Certifying the spin gap of a C₁₂H₁₂ anion with one pentagon in the Pariser–Parr–Pople model

The neutral parent is C₁₂H₁₂, with the SMILES [CH2]C(=C)C(C([CH2])=C)=C1C=CC=C1. Its 12 carbons, numbered in that order, have one π orbital each, and the 12 bonds are 1–2–3, 4–5–6, 8–9–10–11–12, 2–4, 4–8, 5–7 and 8–12. The Hamiltonian is H = −t Σ hᵢⱼ + U Σ nᵢ↑nᵢ↓ + Σ Vᵢⱼ(nᵢ − 1)(nⱼ − 1), where hᵢⱼ = Σσ (c†ᵢσ cⱼσ + h.c.) hops along a bond. Here t = 2.4 eV and U = 11.13 eV. The geometry is idealized as flat, with bonds of 1.4 Å, regular rings, radial bonds from the rings and 120° angles in the chains; 1–2–4–5, 2–4–5–7 and 2–4–8–9 are trans. The last sum has each pair of atoms once. At r Å apart, Vᵢⱼ is the Mataga–Nishimoto form U/(1 + Ur/14.4) rounded to 0.01 eV, which at the shortest distances gives 5.35 eV at 1.40 Å, 4.05 eV at 2.265 Å and 3.87 eV at 2.425 Å.

For 13 π electrons in this finite lattice model, E(S) is the lowest energy with total spin S. Which spin lies lowest, and by how much?

Bounds are rounded outwards (lower ones down, upper ones up). Gaps and ratios come from the rounded numbers.

The Hückel levels are −5.575, −4.417, −3.394, −1.955, −1.483, 0 (twice), 0.392, 3.394, 3.728, 3.883 and 5.426 eV, so 13 free electrons leave an open shell, with three in the two orbitals at 0 eV. That level is spanned by |1⟩ − |3⟩ and |6⟩ − |7⟩, which share no atom. The table has the first four of the six possible spins.

S | multiplets | free electrons | E(S) ≤ (Lanczos vector)
1/2 | 339,768 | −33.65 | −11.896
3/2 | 283,140 | −33.26 | −12.115
5/2 | 94,380 | −28.38 | −8.259
7/2 | 13,728 | −22.70 | −4.784

The trial states suggest Δ = E(1/2) − E(3/2) ≈ 0.219 eV, but a positive lower bound on Δ needs a lower bound on E(1/2) above −12.115 eV. We minimize ⟨H⟩ over moments for which ⟨A†B⟩ is a positive semidefinite matrix, and verify the dual solution in interval arithmetic. The sector enters as ⟨A†Z⟩ = 0 for Z = Σnᵢ − 13 and the total Sᶻ − S and S⁺, which annihilate a multiplet's top state. Moments are averaged over the symmetry (1↔7, 2↔5, 3↔6, 9↔12, 10↔11). Rung 0 draws A and B from 1, cᵢσ, nᵢ, nᵢ↑nᵢ↓, cᵢ↑cᵢ↓ and the spins Sᵢ, and each later rung adds a family, all together with adjoints, spin-rotated images and i ↔ j.

rung | added | moments | seconds | E(1/2) ≥ | E(3/2) ≥ | Δ ≥ | Δ ≤
0 | – | 474 and 474 | 0.8 | −23.395 | −23.108 | −11.280 | 11.212
1 | nᵢ↓cᵢ↑ on the 12 atoms | 680 and 680 | 1.1 | −16.344 | −15.389 | −4.229 | 3.493
2 | c†ᵢσ cⱼσ′ and cᵢσ cⱼσ′ on the 12 bonds | 1818 and 1818 | 12 | −14.481 | −13.579 | −2.366 | 1.683
3 | Sᶻᵢcⱼ↑ + S⁻ᵢcⱼ↓ on the 12 bonds | 2508 and 2508 | 22 | −13.489 | −13.061 | −1.374 | 1.165
4 | nᵢcⱼ↑ on the 12 bonds | 3628 and 3628 | 54 | −13.271 | −12.830 | −1.156 | 0.934

No rung proves Δ > 0: the last leaves 1.375 eV between the bounds on E(1/2), which is 6.3 times the expected gap. The differences of each rung's two lower bounds, −0.955, −0.902, −0.428 and −0.441 eV from rung 1 on, are only estimates, and rungs 1, 2, 3 and 4 have the sign opposite to the trial states'.

Fixing Sᶻ = 1/2 alone could never prove this order, since the quartet has such a component too. At rung 2 the bound with no condition on the spin is −14.659 eV, against −14.481 eV for S = 1/2.

Some uncertified moments at rung 4, beside the symmetry-averaged trial states', are:

moment | S = 1/2, optimum | S = 1/2, trial | S = 3/2, optimum | S = 3/2, trial
⟨Sᶻ₁⟩ | 0.119 | 0.050 | 0.326 | 0.347
⟨Sᶻ₂⟩ | −0.022 | −0.035 | −0.065 | −0.105
⟨Sᶻ₃⟩ | 0.112 | 0.060 | 0.314 | 0.344
⟨Sᶻ₄⟩ | 0.050 | 0.204 | 0.161 | 0.207
⟨Sᶻ₈⟩ | 0.002 | 0.024 | 0.030 | 0.012
⟨Sᶻ₉⟩ | 0.010 | 0.033 | 0.042 | 0.032
⟨Sᶻ₁₀⟩ | 0.006 | 0.028 | 0.037 | 0.023
⟨h₁₂⟩ | 1.094 | 1.095 | 1.059 | 1.092
⟨h₂₃⟩ | 1.105 | 1.119 | 1.077 | 1.104
⟨h₂₄⟩ | 0.876 | 0.797 | 0.898 | 0.850
⟨h₄₈⟩ | 0.967 | 0.927 | 0.899 | 0.891
⟨h₈₉⟩ | 1.010 | 1.028 | 1.030 | 1.051
⟨h₉,₁₀⟩ | 1.273 | 1.317 | 1.255 | 1.307
⟨h₁₀,₁₁⟩ | 1.078 | 1.092 | 1.106 | 1.114
electrons per orbital at −3.394 | 1.924 | 1.877 | 1.899 | 1.882
electrons per orbital at −1.955 | 1.884 | 1.923 | 1.858 | 1.935
electrons per orbital at −1.483 | 1.793 | 1.924 | 1.821 | 1.927
electrons per orbital at 0.000 | 1.159 | 1.001 | 1.035 | 1.000
electrons per orbital at 0.392 | 0.750 | 0.998 | 0.998 | 1.000

For the plain Hubbard model on the same graph, in units of t, the first rungs give these lower bounds on Δ.

model | E(3/2) ≤ | E(1/2) ≤ | difference | rung 1 | rung 2 | rung 3
Hubbard, U = 1t | −10.878 | −10.816 | 0.062 | −0.388 | −0.325 | −0.125
Hubbard, U = 2t | −8.249 | −8.160 | 0.089 | −0.734 | −0.614 | −0.236
Hubbard, U = 4t | −3.913 | −3.820 | 0.093 | −1.287 | −1.086 | −0.497